Boundary terms in a cluster bound for the attractive Hubbard model on a chain with four-rings, pentagons and six sites per cell at n = 1

Spin-½ electrons move on an infinite one-dimensional lattice with sites A, B, C, D, E and F in each cell. Each cell's bonds, with the far end's cell offset in brackets, are of four types:
  α: A–D, B–C
  β: A–E, B–E, A–F(1), B–F(1)
  γ: E–F
  δ: F–E(1)
Coordination numbers are 3 for A and B, 1 for C and D, and 4 for E and F.

  H = −Σ_bonds t T_ij + Σ_sites U d_i,

with T_ij = Σ_σ (c†_iσ c_jσ + h.c.), n_i = n_i↑ + n_i↓ and d_i = n_i↑ n_i↓. Here t = 1 and U = −1. There is n = 1 electron per site, and e is the ground-state energy per site.

Take the cluster A0 D0 E0 F0 E1, with sites numbered 1 to 5 in that order. Sites are named by position, so B1 is site B of cell 1. Which equalities between the means of equivalent operators raise its lower bound on e most, starting from equal weights?

Bounds are rounded outwards (lower ones down, upper ones up). Gaps and percentages come from the printed numbers.

Averaging a ground state over the lattice's symmetries keeps its energy and gives equivalent terms equal means. The equivalent sites are A ~ B, C ~ D and E ~ F. So if a cluster operator h has the same total coefficient, for each type of term, as one cell of H − μ Σ n_i, then 6e − 6μ = ⟨h⟩, which is at least the lowest level λ of h over all sectors of particle number and Sᶻ. Each bound has its own best μ, and a cluster's means refer to a mixture of the lowest states of h with the right density. The cluster has the bonds α 12, β 13, γ 34, δ 45. Equal weights give
  h = −2 T_12 − 4 T_13 − (T_34 + T_45) − 2(d_1 + d_2) − (2/3)(d_3 + d_4 + d_5) − μ[2(n_1 + n_2) + (2/3)(n_3 + n_4 + n_5)],
and e ≥ −2.1855 at μ ≈ −0.50. The largest sector has 100 states. Some of the means that should agree are (uncertified)
  d_3 0.271, d_4 0.285, d_5 0.292.

Upper bounds come from trial states. Uncorrelated sites, filled at random so as to minimize just the on-site terms, have energy −0.5. A Hartree–Fock state with no appreciable local spins and about equal densities on equivalent sites gives e ≤ −1.6176. Matrix-product states of bond dimension 16, 40 and 100 give e ≤ −1.5465, −1.6032 and −1.6271. A gap is the distance from a lower bound to −1.6271, relative to the energy −0.5 + 1.6271 = 1.1271 gained over the uncorrelated sites.

If operators O₁ and O₂ are equivalent in the lattice, a multiple of O₁ − O₂ may be added to h, and the best one forces ⟨O₁⟩ = ⟨O₂⟩. We write S_i for the spin at i and S_ij = ½ c†_i σ c_j + h.c. (σ being the Pauli matrices). For the five types of operator whose means disagree most, among simple ones on up to three orbitals, imposing just the most violated relation gives
  n_4 T_25 − n_5 T_24, with mean 0.522: e ≥ −2.1812;
  n_5 T_14 − n_4 T_15, with mean 0.511: e ≥ −2.1734;
  n_2 T_14 − n_2 T_15, with mean 0.437: e ≥ −2.1739;
  n_1 T_25 − n_1 T_24, with mean 0.427: e ≥ −2.1788;
  T_25 − T_24, with mean 0.357: e ≥ −2.1806.
Each step below makes such trials and keeps the best, reoptimizing all coefficients. An arrow is a translation, and ~ another symmetry.
step | O₁ | O₂ | their sites | ⟨O₁⟩, ⟨O₂⟩ before | both after | lower bound | its rise as a share of the starting gap
1 | n_5 T_14 | n_4 T_15 | E1 A0 F0 ~ F0 A0 E1 | 0.181, −0.330 | −0.074 | −2.1734 | 2.2%
2 | T_25 | T_24 | D0 E1 ~ D0 F0 | 0.076, −0.441 | −0.184 | −2.1646 | 1.6%
3 | n_4 T_12 | n_5 T_12 | F0 A0 D0 ~ E1 A0 D0 | 0.838, 0.737 | 0.788 | −2.1643 | 0.1%
4 | S_5·S_14 | S_4·S_15 | E1 A0 F0 ~ F0 A0 E1 | 0.066, 0.041 | 0.053 | −2.1638 | 0.1%
5 | n_3 d_4 | n_4 d_3 | E0 F0 ~ F0 E0 | 0.266, 0.251 | 0.255 | −2.1635 | 0.1%
6 | n_3 | n_4 | E0 ~ F0 | 0.994, 0.970 | 0.981 | −2.1633 | 0.04%

Steps 1, 2, 3, 4 and 5 bring in operators that h did not contain. Rounded to three decimals, the final certificate, at μ = −0.466, adds to h
  0.293(n_5 T_14 − n_4 T_15) + 0.212(T_25 − T_24) + 0.062(n_4 T_12 − n_5 T_12) + 0.249(S_5·S_14 − S_4·S_15) + 0.327(n_3 d_4 − n_4 d_3) + 0.088(n_3 − n_4).
With 0, 1, 2, … electrons the lowest levels are about 0.00, −3.90, −8.39, −9.15, −10.184, −9.69, −10.184, −9.51, −9.11, −4.45, −0.41. The proved minimum gives e ≥ [−10.1841 − 0.466 × 6]/6 ≥ −2.1634. A separate certificate, not shown, has less rounded coefficients, and its own minimum over all particle numbers gives −2.1633.

Optimizing the weights of H's terms imposes 4 relations and gives −2.1845. Whole families, with P_ij = c†_i↑ c†_i↓ c_j↓ c_j↑ + h.c., X_ij = Σ_σ (c†_iσ c_jσ + h.c.) n_i,−σ, Y_ij = Σ_σ (c†_iσ c_jσ + h.c.)(n_i,−σ − n_j,−σ)² and R_kij = c†_k↑ c†_k↓ (c_i↓ c_j↑ + c_j↓ c_i↑) + h.c., add to that:
family | more relations | lower bound | share of that gap closed
+ T_ij | 2 | −2.1630 | 3.9%
+ d_k T_ij | 5 | −2.1634 | 3.8%
+ n_k T_ij | 5 | −2.1638 | 3.7%
+ X_ij | 6 | −2.1670 | 3.1%
+ Y_ij | 2 | −2.1684 | 2.9%
+ S_k·S_ij | 5 | −2.1715 | 2.3%
+ R_kij | 5 | −2.1716 | 2.3%
+ P_ij | 2 | −2.1822 | 0.4%
+ S_i·S_j | 2 | −2.1836 | 0.2%
+ n_k S_i·S_j | 5 | −2.1838 | 0.1%
+ n_i n_j | 2 | −2.1840 | 0.1%
+ n_i d_j | 6 | −2.1841 | 0.1%
+ d_i d_j | 2 | −2.1841 | 0.1%
+ d_k S_i·S_j | 5 | −2.1841 | 0.1%
+ the families on up to two orbitals together | 24 | −2.1626 | 3.9%
+ the families on up to three orbitals together | 55 | −2.1625 | 3.9%
The first eight families' largest mismatches at the optimized weights are T_25 0.000 against T_24 −0.342; d_2 T_14 0.050 against d_2 T_15 −0.172; n_4 T_25 0.175 against n_5 T_24 −0.342; X_25 0.161 against X_24 −0.171; Y_25 0.000 against Y_24 −0.183; S_5·S_14 0.113 against S_4·S_15 0.000; R_524 0.000 against R_425 −0.175; P_15 0.018 against P_14 0.003.
The family n_k n_i n_j, with one relation, gains next to nothing alone and has no row. The last row took 0.3 s from a warm start, and the six chosen relations reach 97% of its gain over their starting point.

The gap 0.5354 of the best bound splits among the terms of H by the difference of their uncertified means:
term | coefficient per site | mean in the bound | in the best trial state | part of the gap
d_i on A and B | −1/3 | 0.2848 | 0.3044 | −0.007
d_i on C and D | −1/3 | 0.4210 | 0.2238 | 0.066
d_i on E and F | −1/3 | 0.2635 | 0.3473 | −0.028
T_ij on α bonds | −1/3 | 0.8206 | 1.6364 | −0.272
T_ij on β bonds | −2/3 | 1.7971 | 0.6975 | 0.733
T_ij on γ bonds | −1/6 | 0.2705 | 1.2032 | −0.155
T_ij on δ bonds | −1/6 | 1.9361 | 0.7458 | 0.198

Result: −2.1625 ≤ e ≤ −1.6271, a gap of 48%. The lower bound comes from adding the families on up to three orbitals together, by a separate certificate that is not shown.